Free energy of a spin-3/2 Heisenberg cluster of six sites

Quantum spins a, b, c, d, e, f of size 3/2 have H = ΣJ S·S′ = a·b + b·c + b·d + b·e + 2 (a·e + a·f + c·d + d·e). With ħ and Boltzmann's constant 1, bound F = −T ln Z at T = 8.

Bounds are rounded outwards (lower ones down, upper ones up), and the gaps between them come from the printed numbers.

There are 4⁶ = 4096 states. With X = S(S + 1) = 15/4, the means mₙ of Hⁿ over them are m₁ = 0, m₂ = ΣJ²XX′/3 = (4×(15/4)² + 4×4×(15/4)²)/3 = 375/4 and, with three triangles, abe, bcd and bde, m₃ = (2/3)ΣΠ(JX) − ΣJ³XX′/6 = (2/3)(3×3375/32) − (2025/4)/6 = 2025/16. Exact integer traces give the next ones as 780405/32, 3165225/32, 1220983125/128, 17731111965/256.

Adding angular momenta, b·(a + c + d + e) ≥ −21/2, 2 a·(e + f) ≥ −12 and 2 d·(c + e) ≥ −12, so H ≥ −69/2. Parallel spins give the ceiling 27.

Z/4096 is the mean over the spectrum of φ(x) = exp(−(1/8)x), whose derivatives alternate in sign. A Gauss, Radau or Lobatto rule replaces the spectrum by a few weighted nodes with the same first K moments. It fixes none, one or both of those two ends as nodes, and the others are the roots of an orthogonal polynomial. By Hermite's remainder it overestimates Z if it has a node at −69/2, and otherwise underestimates it.
K = 2: Radau gives (125/1712) φ(−69/2) + 0.926986 φ(125/46) ≈ 5.4488 + 0.6600, so F ≥ −81.020.
   Radau gives (972/1097) φ(−125/36) + (125/1097) φ(27) ≈ 1.3676 + 0.0039, so F ≤ −69.069.
K = 3: Lobatto gives 0.03251576 φ(−69/2) + 0.8932 φ(−0.9904) + 0.07431 φ(27) ≈ 2.4265 + 1.0109 + 0.0025, so F ≥ −76.426.
   Gauss, from the roots of 20x² − 27x − 1875, gives 0.53477 φ(−9.0310) + 0.4652 φ(10.38) ≈ 1.6536 + 0.1271, so F ≤ −71.158.
K = 4: Radau, from the roots of 609640x² − 3850964x − 48925625, gives 0.010164 φ(−69/2) + 0.64102 φ(−6.3405) + 0.3488 φ(12.66) ≈ 0.7585 + 1.4160 + 0.0717, so F ≥ −73.017.
   Radau, from the roots of 319360x² + 1938564x − 21711875, gives 0.365049 φ(−11.8213) + 0.6037 φ(5.751) + 0.03123 φ(27) ≈ 1.5999 + 0.2942 + 0.0011, so F ≤ −71.656.
K = 5: Lobatto, from the roots of x² + 1.6762x − 72.337, gives 0.0045162 φ(−69/2) + 0.46655 φ(−9.3844) + 0.50525 φ(7.708) + 0.023685 φ(27) ≈ 0.3370 + 1.5078 + 0.1928 + 0.0008, so F ≥ −72.240.
   Gauss, from the roots of x³ − 3.5083x² − 255.40x + 202.34, gives 0.214843 φ(−14.7443) + 0.63224 φ(0.7857) + 0.15292 φ(17.47) ≈ 1.3569 + 0.5731 + 0.0172, so F ≤ −71.873.
K = 6: Radau, from the roots of x³ − 9.621538x² − 216.7827x + 692.9478, gives 0.001861 φ(−69/2) + 0.3027046 φ(−12.38968) + 0.58545 φ(2.9313) + 0.1100 φ(19.08) ≈ 0.1389 + 1.4243 + 0.4058 + 0.0101, so F ≥ −72.004.
   Radau, from the roots of x³ + 7.61233x² − 187.895x − 553.703, gives 0.134034 φ(−16.8243) + 0.5657 φ(−2.751) + 0.28562 φ(11.96) + 0.014614 φ(27) ≈ 1.0979 + 0.7979 + 0.0640 + 0.0005, so F ≤ −71.926.

Twenty traces took 15 s. Gaps are relative to −T ln 4096 − F, which is 5.40 at the last row's midpoint, and K = 11 is skipped.
K | F ≥ | F ≤ | gap
6 | −72.004 | −71.926 | 1.4%
7 | −71.956 | −71.940 | 0.30%
8 | −71.9466 | −71.9438 | 0.052%
9 | −71.94481 | −71.94437 | 0.0081%
10 | −71.944544 | −71.944477 | 0.0012%
12 | −71.9444942 | −71.9444930 | 2.2×10⁻⁵%
For the lower bound at K = 6, the bond-by-bond floor −45 gives −72.060, and the floor −25.28 from a certified diagonalization gives −71.969.

The susceptibility has χT = tr M²e^(−H/T)/Z, with M = ΣSᶻ. The same rules bound that trace, on the spectrum weighted by M², and it is divided by the opposite bound on Z. The mean of M² over all states is ΣX/3 = 15/2, that of M²H is (2/9)ΣJXX′ = 75/2, and higher powers of H give 7375/8, 384165/32, 19555025/64, 711548085/128. With K = 12:
T | F ≥ | F ≤ | χT ≥ | χT ≤
32 | −267.611 | −267.610 | 6.431 | 6.432
16 | −135.914 | −135.913 | 5.554 | 5.555
8 | −71.945 | −71.944 | 4.259 | 4.260
4 | −42.884 | −42.882 | 2.862 | 2.866
2 | −31.78 | −31.39 | 1.60 | 2.72